A one-dimensional cluster A₃B with contact forces

The real line holds three bosons A of mass 2 and one particle B of mass 9. H = Σpᵢ²/2mᵢ + Σgᵢⱼδ(xᵢ − xⱼ) over six pairs (ħ = 1), where g(AA) = −2 and g(AB) = −1. Is A₃B stable, and where is the bottom E of its spectrum?

Decimal bounds, including those on the margin of stability, are rounded outwards (lower ones down, upper ones up). Percentages come from the printed bounds.

A pair of reduced mass μ has the cusp exp(−κ|x|), with κ = −μg: κ(AA) = 2 × 1 = 2 and κ(AB) = 1 × 18/11 = 18/11. So A₂ is bound at −½ × 2 × 2 = −2 and AB is bound at −½ × 18/11 × 1 = −9/11.

Hall–Post: the internal kinetic energy is the sum of the pairs' relative ones with weights (mᵢ + mⱼ)/15, and each weight divides that pair's energy. That gives E ≥ −3 × 2/(4/15) − 3 × (9/11)/(11/15) = −6255/242 ≥ −25.8472.

Barta: E is at least the least Hψ/ψ of any positive ψ. The product ψ of the six cusps cancels every δ, and decays in each gap at the rate a = Σκ of the pairs spanning it. With vᵢ = −∂ᵢ ln ψ/mᵢ, the two orderings up to reflection have
ordering | a | v | Hψ/ψ = −Σ½mv² | probability
AAAB | 62/11, 80/11, 54/11 | −31/11, −9/11, 13/11, 6/11 | −961/121 − 81/121 − 169/121 − 162/121 = −1373/121 | 31/58
AABA | 62/11, 80/11, 62/11 | −31/11, −9/11, 2/11, 31/11 | −961/121 − 81/121 − 18/121 − 961/121 = −2021/121 | 27/58
The least value, in AABA, proves E ≥ −2021/121 ≥ −16.7025. The probabilities go as 1/Πa, and averaging gives E ≤ −4415/319 ≤ −13.8401.

The v need not be a gradient. Squaring ∂ᵢ + mᵢvᵢ proves E ≥ −max Σ½mv² whenever the separation speeds of two neighbours, before and after their exchange, add up to at least −2g: 4 for AA and 2 for AB. The optimum rounds to this, with v reversed and negated in mirror images.
ordering | v | Σ½mv²
AAAB | −3.11, −1.11, 0.89, 0.74 | 14.1605
AABA | −2.75, −0.75, 0.25, 2.4 | 14.16625
In AABA, for instance, AA has 2 × 2 = 4, AB has 1 + 1 = 2 with ABAA and BA has 2.15 − 0.15 = 2 with AAAB. Hence E ≥ −14.16625.

For an upper bound, let the rate in a gap depend freely on the two groups that it separates: a = 5.5 for A–A₂B, 5.9 for B–A₃ and 7.5 for A₂–AB.
ordering | probability | v | Σ½mv² | contacts Σga
AAAB | 0.4825 | −2.75, −1, 0.8, 59/90 | 11.14 | −11 − 15 − 5.9 = −31.9
AABA | 0.5175 | −2.75, −1, 2/9, 2.75 | 16.35 | −11 − 7.5 − 5.5 = −24
The unrounded entries give E ≤ −13.9781, and sums of 3, 8 and 24 such functions, with identical particles told apart and then symmetrized, give −14.0229, −14.0655 and −14.0733 (1.5 s).

Against E ≤ −14.0733, relative gaps are 84% for Hall–Post, 19% for Barta and 0.64% for the unrounded v, whose bound is −14.1638 (8 ms). Uncertified, the optimum's multipliers (and the trial state) give probability 0.582 (0.548) to AABA and 0.418 (0.452) to AAAB, while ⟨δ⟩ is 3.11 (3.09) for AA and 3.22 (3.20) for AB.

The same bound on the fragments gives thresholds of −8 for B + A₃, at least −4.8697 for A + A₂B and −31/11 for A₂ + AB. So A₃B is stable, by at least 6.0733 and at most 6.1638, against B + A₃.